Barta's rule for spinless fermions on a graph of five sites and six bonds

The bonds ⟨ij⟩ are 1–2, 1–3, 2–3, 2–4, 3–4, 3–5. N fermions have H = Σ [V nᵢnⱼ − t(cᵢ†cⱼ + cⱼ†cᵢ)]. Does Barta's rule, that E₀ ≥ min Hψ/ψ for positive ψ, apply to the lowest level E₀ of the sector named? Enclose that level.
  (a) N = 3; t = 3 on 1–2, 2–4, 3–5 and 1 elsewhere; V = −2 on 2–3, 3–5 and 1 elsewhere; even under the site swap (1 4)
  (b) N = 3; t = 3; V = 1; odd under the site swap (1 4)
  (c) N = 3; t = 3; V = −4; odd under the site swap (1 4)

Bounds are rounded outwards (lower ones down, upper ones up). Percentages come from the rounded numbers as printed.

(a) Label each site by its occupation, and order the creation operators by site. A symmetry relabels them, and reordering gives a sign. The amplitudes (with their weights) are ψ₁ on 11100 (2), ψ₂ on 11001 (2), ψ₃ on 10101 (2), ψ₄ on 01101 (1). Configurations unrelated to these vanish in this sector. The weight w counts the configurations that share an amplitude, up to a sign. H is symmetric for the squared norm Σ wψ², and ⟨H⟩ = Σ wψ(Hψ)/Σ wψ². Now
  (Hψ)₁ = −3ψ₂
  (Hψ)₂ = −3ψ₁ + ψ₂ − ψ₃ + ψ₄
  (Hψ)₃ = −ψ₂ − ψ₃ − 3ψ₄
  (Hψ)₄ = 2ψ₂ − 6ψ₃ − 4ψ₄
The rule needs every off-diagonal element of H to be negative or zero. Around ψ₃ → ψ₂ → ψ₄ → ψ₃ the elements are −1, 1, −6. An odd number are positive, and changing the signs of amplitudes keeps the elements' product. So they cannot all be made negative, and the rule does not apply.

For an upper bound, ψ = (0, −1, 6, 12) has Hψ = (3, 5, −41, −86) and ⟨H⟩ = (−10 − 492 − 1032)/(2 + 72 + 144) = −767/109 ≤ −7.0366. Yet (1, 2, 1, 1) goes to (−6, −1, −6, −6), from which the rule would give the false E₀ ≥ −6.

Making every off-diagonal element negative can only lower E₀, as replacing ψ by |ψ| shows, and then the rule holds. That matrix maps (1, 2, 4, 8) to (−6, −13, −30, −60), so E₀ ≥ −15/2 = −7.5. Completing squares keeps the signs:
  ⟨ψ|H + 36/5|ψ⟩ = (1/10)(12ψ₁ − 5ψ₂)² + (1/20)(5ψ₂ − 15ψ₃ + 8ψ₄)² + (1/460)(35ψ₂ + 23ψ₃)² + (2297/230)ψ₂² ≥ 0,
so E₀ ≥ −36/5.

Hence −7.2 ≤ E₀ ≤ −7.0366, a gap of 5.4% of the trial energy's depth below the best unsymmetrized configuration (at −4). Numerically (uncertified) E₀ ≈ −7.0514, so the lower bound has 91% of the slack.

(b) The amplitudes (with their weights) are ψ₁ on 11100 (2), ψ₂ on 11010 (1), ψ₃ on 11001 (2), ψ₄ on 10110 (1), ψ₅ on 10101 (2), ψ₆ on 10011 (1). Now
  (Hψ)₁ = 3ψ₁ − 3ψ₂ − 3ψ₃ + 3ψ₄
  (Hψ)₂ = −6ψ₁ + 2ψ₂ − 3ψ₄
  (Hψ)₃ = −3ψ₁ + ψ₃ − 3ψ₅ − 3ψ₆
  (Hψ)₄ = 6ψ₁ − 3ψ₂ + 2ψ₄ + 3ψ₆
  (Hψ)₅ = −3ψ₃ + 2ψ₅ − 3ψ₆
  (Hψ)₆ = −6ψ₃ + 3ψ₄ − 6ψ₅
Around ψ₂ → ψ₁ → ψ₄ → ψ₂ the elements are −6, 3, −3, so again the rule does not apply.

For an upper bound, ψ = (3, 0, 6, −5, 5, 10) has Hψ = (−24, −3, −48, 38, −38, −81) and ⟨H⟩ = (−144 − 576 − 190 − 380 − 810)/(18 + 72 + 25 + 50 + 100) = −420/53 ≤ −7.9245. Yet (1, 2, 3, 3, 2, 3) goes to (−3, −11, −15, 15, −14, −21), from which the rule would give the false E₀ ≥ −7.

With its off-diagonal elements made negative, H maps (6, 6, 7, 8, 5, 11) to (−45, −48, −59, −71, −44, −96), so E₀ ≥ −71/8 = −8.875. Better,
  ⟨ψ|H + 8|ψ⟩ = (1/10)(−6ψ₁ + 10ψ₂ − 3ψ₄)² + (1/5)(−3ψ₃ + 10ψ₅ − 3ψ₆)² + (1/45)(−10ψ₁ + 27ψ₃ − 13ψ₆)² + (1/198)(−26ψ₁ + 27ψ₄ + 22ψ₆)² + (2/2145)(117ψ₁ + 71ψ₄)² + (28/39)ψ₄² ≥ 0,
so E₀ ≥ −8.

Hence −8 ≤ E₀ ≤ −7.9245, a gap of 0.95% of the trial energy's depth below the best unsymmetrized configuration (at 0). Numerically E₀ ≈ −7.9331, so the lower bound has 89% of the slack.

(c) Now
  (Hψ)₁ = −12ψ₁ − 3ψ₂ − 3ψ₃ + 3ψ₄
  (Hψ)₂ = −6ψ₁ − 8ψ₂ − 3ψ₄
  (Hψ)₃ = −3ψ₁ − 4ψ₃ − 3ψ₅ − 3ψ₆
  (Hψ)₄ = 6ψ₁ − 3ψ₂ − 8ψ₄ + 3ψ₆
  (Hψ)₅ = −3ψ₃ − 8ψ₅ − 3ψ₆
  (Hψ)₆ = −6ψ₃ + 3ψ₄ − 6ψ₅
Around ψ₂ → ψ₁ → ψ₄ → ψ₂ the elements are −6, 3, −3, so again the rule does not apply.

For an upper bound, ψ = (8, 4, 3, −5, 2, 3) has Hψ = (−132, −65, −51, 85, −34, −45) and ⟨H⟩ = (−2112 − 260 − 306 − 425 − 136 − 135)/(128 + 16 + 18 + 25 + 8 + 9) = −1687/102 ≤ −16.5392. Yet (1, 2, 1, 2, 1, 1) goes to (−15, −28, −13, −13, −14, −6), from which the rule would give the false E₀ ≥ −15.

With its off-diagonal elements made negative, H maps (12, 10, 5, 11, 3, 5) to (−222, −185, −80, −205, −54, −81), so E₀ ≥ −205/11 ≥ −18.6364. Better,
  ⟨ψ|H + 17|ψ⟩ = (−2ψ₁ + 3ψ₂ − ψ₄)² + (2/3)(3ψ₁ − 3ψ₃ + 2ψ₄)² + 2(−ψ₃ + 3ψ₅ − ψ₆)² + (2/9)(9ψ₃ + 2ψ₄ − 4ψ₆)² + (1/360)(40ψ₄ + 43ψ₆)² + (757/120)ψ₆² ≥ 0,
so E₀ ≥ −17.

Hence −17 ≤ E₀ ≤ −16.5392, a gap of 10% of the trial energy's depth below the best unsymmetrized configuration (at −12). Numerically E₀ ≈ −16.5495, so the lower bound has 98% of the slack.